Charge transfer with three strictly correlated electrons on 7 sites of a square lattice

A finite lattice model has three electrons, at most one per site. The sites are A (0,0), B (1,0), C (2,0), D (5,0), E (4,1), F (5,1), G (5,2):

  A B C     D
          E F
            G

The gate-screened pair energy 100(1/r − 1/√(r² + 4)) is rounded to w = 55, 30, 15, 11, 6, 5, 3, 3, 2, 2, 1, 1, 1 at squared distances r² = 1, 2, 4, 5, 9, 10, 13, 16, 17, 20, 25, 26, 29. For 0 ≤ x ≤ 0.8 the mean occupations are ρ = A x, B 0.4, C 0.8 − x, D 0.4, E 0.6, F 0.4, G 0.4. A plan is a mixture of configurations (lists of occupied sites) with these means, and V(x) is the least mean repulsion of any plan.

The pair energies are
   B  C D  E  F  G
A 55 15 1  2  1  1
B    55 3  5  2  2
C       6 11  5  3
D         30 55 15
E            55 30
F               55

Lower bounds. For a potential u on the sites, let c be the least of repulsion minus summed u over the 35 configurations. Averaging over a plan gives V(x) ≥ c + Σ u_i ρ_i(x), a line of slope u_A − u_C. Each u below is optimal at the stated x, and a configuration that attains c is in brackets.
1. At x = 0, u = (0, 41, 50, 30, 50, 54, 27) has c = 21 − 104 = −83 (ACF) and Σuρ = 130.8 − 50x, so V ≥ 47.8 − 50x.
2. At x = 0.8, u = (33, 37, 0, 20, 37, 45, 20) has c = 58 − 115 = −57 (ABF) and Σuρ = 71 + 33x, so V ≥ 14 + 33x.
3. Lines 1 and 2 cross at x ≈ 0.41, where u = (0, 4, 8, 28, 45, 53, 28) has c = 21 − 61 = −40 (ACF) and Σuρ = 78.6 − 8x, so V ≥ 38.6 − 8x.
4. Lines 1 and 3 cross at x ≈ 0.22, where u = (0, 5, 12, 28, 48, 52, 27) has c = 21 − 64 = −43 (ACF) and Σuρ = 83.2 − 12x, so V ≥ 40.2 − 12x.

Upper bounds. At both ends, and wherever the highest line changes, a plan attains it:
x = 0: 0.2 BCF + 0.2 BEF + 0.2 CDE + 0.2 CDG + 0.2 CEG costs 0.2·62 + 0.2·62 + 0.2·47 + 0.2·24 + 0.2·44 = 47.8.
Lines 1 and 4, x = 7.6/38 = 0.2: 0.2 ACF + 0.2 BDE + 0.2 BEF + 0.2 CDG + 0.2 CEG costs 0.2·21 + 0.2·38 + 0.2·62 + 0.2·24 + 0.2·44 = 37.8.
Lines 4 and 3, x = 1.6/4 = 0.4: 0.2 ACF + 0.2 ADE + 0.2 BEF + 0.2 BEG + 0.2 CDG costs 0.2·21 + 0.2·33 + 0.2·62 + 0.2·37 + 0.2·24 = 35.4.
Lines 3 and 2, x = 24.6/41 = 0.6: 0.2 ACF + 0.2 ADE + 0.2 AEG + 0.2 BDG + 0.2 BEF costs 0.2·21 + 0.2·33 + 0.2·33 + 0.2·20 + 0.2·62 = 33.8.
x = 0.8: 0.2 ABF + 0.2 ADE + 0.2 AEF + 0.2 AEG + 0.2 BDG costs 0.2·58 + 0.2·33 + 0.2·58 + 0.2·33 + 0.2·20 = 40.4.
Mixing neighbouring plans attains it in between, so V is exact throughout. Its greatest sag below its end-to-end chord is 8.7, and relative to that the largest gap was 91% with 2 lines and 8.3% with 3.

At a kink two potentials are optimal, so their difference stops a combination of counts n from fluctuating:
x | slope | in every optimal plan
0.2 | −50 → −12 | n(AG) − 17n(B) − 18n(C) = −17, and also n(BC) = 1
0.4 | −12 → −8 | n(FG) − n(B) − 3n(E) − 4n(C) = −3, and also n(CE) = 1
0.6 | −8 → 33 | n(AB) = 1
For any bias b between −8 and 33, V(x) − bx is least at x = 0.6.